Error bounds on the spatial extent of HCSi

HCSi is linear, in the order H–C–Si along z. It has C–H = 1.09 Å and C–Si = 1.70 Å. Ĥ is the Coulomb Hamiltonian of 9 electrons (12 more are frozen) in 9 orbitals: 5σ² 6σ² 7σ² 2π³ of Hartree–Fock (ROHF) in cc-pVDZ, and the 4 virtual combinations closest to the STO-3G space. Its rounded integrals define a finite-basis problem, not the continuum one. Energies are in mEh, with totals counted from E(ROHF) = −327.250 Eh. The spin-averaged Fock levels are 5σ −868 (61% on C), 6σ −643 (47% on C), 7σ −398 (83% on Si), 2π −326/−167, 3π 214/223, 8σ 450 (42% on Si) and 9σ 763 (44% on C). Percentages are uncertified weights of orbitals on atoms and, below, of vectors in excitations i → a of the ROHF determinant (only the largest are listed).

ψ is the lowest of 2200 ²B₂ states (in C₂v), and A is the spatial extent, Σr² over the 9 active electrons, about the centre of nuclear charge (in a₀²). Operators are projected on these states. Atomic orbitals are the valence STO-3G functions, projected on the active orbitals and Löwdin-orthogonalized. Enclose ⟨A⟩ in ψ from the means E, a and standard deviations σ, Δ of Ĥ, A in trial states φ: configuration interaction truncated by excitation rank. A sharp floor under the second level may be used. Bounds are rounded outwards. Widths are taken from the printed bounds; other table entries, intermediate steps and diagnostics use unrounded values.

As an exception, ratios quoted in the text come from the printed numbers. Bounds on sin θ are rounded up, and the worst-case cos θ down.

The one-electron matrix of A has the rounded eigenvalues 3.02, 4.18, 6.5, 6.64, 7.95, 8.16, 9.01, 10.81, 20.79. Filling the unrounded ones from either end with 5 up spins and 4 down spins gives A₋ = 48.6 ≤ A ≤ A₊ = 105.6. Shell by shell, ROHF gives 2×7.453 (5σ) + 2×9.802 (6σ) + 2×10.200 (7σ) + 3×8.025 (2π) ≈ 78.99. The determinant's Δ² = 2×4.39² (6σ → 8σ) + 2×3.28² (6σ → 9σ) + 2×2.79² (7σ → 9σ) + 2×1.56² (5σ → 9σ) + 2×1.48² (5σ → 8σ) + … ≈ 9.23², and its σ² = 346² is 17% 2π² → 3π², 11% 5σ 2π → 3π 8σ and 10% 5σ 6σ → 8σ 9σ. The second ²B₂ level (93% 2π → 3π), rounded down, is β = 120. A verified Cholesky factorization of Ĥ − β plus a rank-one term proves that only ψ lies below it (this step needs the whole matrix, and is not timed below).

Write ψ = φ cos θ + χ sin θ, with χ ⊥ φ. Any admixture of levels above β adds to the spread of φ's energy, so (Temple, Eckart) tan θ ≤ σ/(β − E), which for CISD is 118.2/(120 + 83.4): at worst, sin θ = 0.5025 and cos θ = 0.8645. If B ⪰ 0 has mean b in φ, Cauchy–Schwarz gives ⟨B⟩ ≥ ⟨ψ|B|φ⟩²/b ≥ (b cos θ − Δ sin θ)²/b for a positive bracket (Weinhold). Here a = 78.73 and Δ = 8.540. For B = A − 48.6 the bracket is 30.13×0.8645 − 8.540×0.5025 = 21.76, so ⟨A⟩ ≥ 48.6 + 21.76²/30.13 ≈ 64.3. For B = 105.6 − A the bracket is 26.87×0.8645 − 8.540×0.5025 = 18.94, so ⟨A⟩ ≤ 105.6 − 18.94²/26.87 ≈ 92.3.

The same steps for each trial state, with the milliseconds taken to find it, give:
φ | dimension | ms | E | σ | a | Δ | sin θ ≤ | lower | upper
ROHF | 1 | <0.1 | 0.0 | 346 | 78.99 | 9.23 | 0.945 | A₋ | A₊
CIS | 16 | 0.2 | −2.0 | 345 | 78.99 | 9.23 | 0.943 | A₋ | A₊
CISD | 133 | 1 | −83.4 | 118 | 78.73 | 8.54 | 0.503 | 64.3 | 92.3
CISDT | 541 | 22 | −85.6 | 98.9 | 78.75 | 8.53 | 0.434 | 66.8 | 90.0
CISDTQ | 1284 | 370 | −89.4 | 26.2 | 78.72 | 8.47 | 0.124 | 76.2 | 81.2
CISDTQ5 | 1917 | 1000 | −89.6 | 13.9 | 78.72 | 8.47 | 0.0664 | 77.4 | 80.0
CISDTQ56 | 2160 | 1700 | −89.6 | 2.81 | 78.72 | 8.47 | 0.0134 | 78.48 | 78.96

The ROHF value, 78.986, is first excluded by CISDTQ56, and that proves that correlation in this space lowers ⟨A⟩ by 0.02 to 0.51 a₀². The width at CISDTQ56 is 180% of 0.266, the distance from ROHF's 78.986 to the uncertified true 78.720.

Diagonalization (uncertified) gives E₀ = −89.63 and ⟨A⟩ = 78.720, and locates the slack. For some of the trial states, the table compares the bound on sin θ that an exact E₀ would allow with the true value, and then shows what the error χ is made of and how much it changes ⟨A⟩:
φ | E − E₀ | Eckart's √((E − E₀)/(β − E₀)) | true sin θ | χ | unsigned cosine of χ and (A − a)φ | linear term, sin 2θ ⟨χ, Aφ⟩ | ⟨A⟩ − a
CISD | 6.2 | 0.18 | 0.062 | 46% quadruples | 0.0032 | 0.0034 | −0.0059
CISDT | 4.0 | 0.14 | 0.045 | 85% quadruples | 0.028 | −0.021 | −0.029
CISDTQ | 0.21 | 0.032 | 0.0086 | 74% 5-fold excitations | 0.017 | −0.0025 | −0.0026
CISDTQ5 | 0.052 | 0.016 | 0.0038 | 94% 6-fold excitations | 0.0030 | −0.00019 | −0.00025
CISDTQ56 | 0.0017 | 0.0029 | 0.00062 | 92% 7-fold excitations | 0.0032 | −3.4×10⁻⁵ | −3.4×10⁻⁵

At CISDT, the bound on sin θ is 9.6 times the truth: it allows for an error only 210 above E₀, while the root-mean-square excitation is 2190. For CISDT, (A − a)φ is 91% singles and χ mainly quadruples, and taking the two as parallel overstates the linear term 36-fold.

With CISDTQ56's sin θ ≤ 0.0134, other observables are bounded too:
observable | range | ROHF | a | Δ | lower | upper
dipole moment μ_z, Σqz over all charges q, about the centre of nuclear charge (in D) | [−41.1, 39.8] | −0.04 | −0.33 | 6.79 | −0.53 | −0.14
mean square charge of Si, (n − 4)², where n counts the electrons in its valence atomic orbitals | [0, 16] | 1.232 | 0.779 | 1.02 | 0.751 | 0.809

Varying C–Si, with new orbitals, CISDTQ56 gives:
C–Si | β − E | σ | sin θ ≤ | range | a | Δ | lower | upper
1.50 Å | 268 | 2.00 | 0.00747 | [45.2, 94.7] | 71.13 | 7.72 | 71.01 | 71.26
1.70 Å | 210 | 2.81 | 0.0134 | [48.6, 105.6] | 78.72 | 8.47 | 78.48 | 78.96
2.00 Å | 147 | 4.04 | 0.0276 | [55, 123.4] | 91.2 | 9.71 | 90.6 | 91.9
2.30 Å | 112 | 3.92 | 0.0349 | [63.6, 142.6] | 105.2 | 11.0 | 104.4 | 106.1
2.70 Å | 77 | 3.02 | 0.0393 | [76.4, 172.3] | 125.8 | 12.7 | 124.7 | 126.9

So ⟨A⟩ rises at each step from 1.50 Å to 2.70 Å.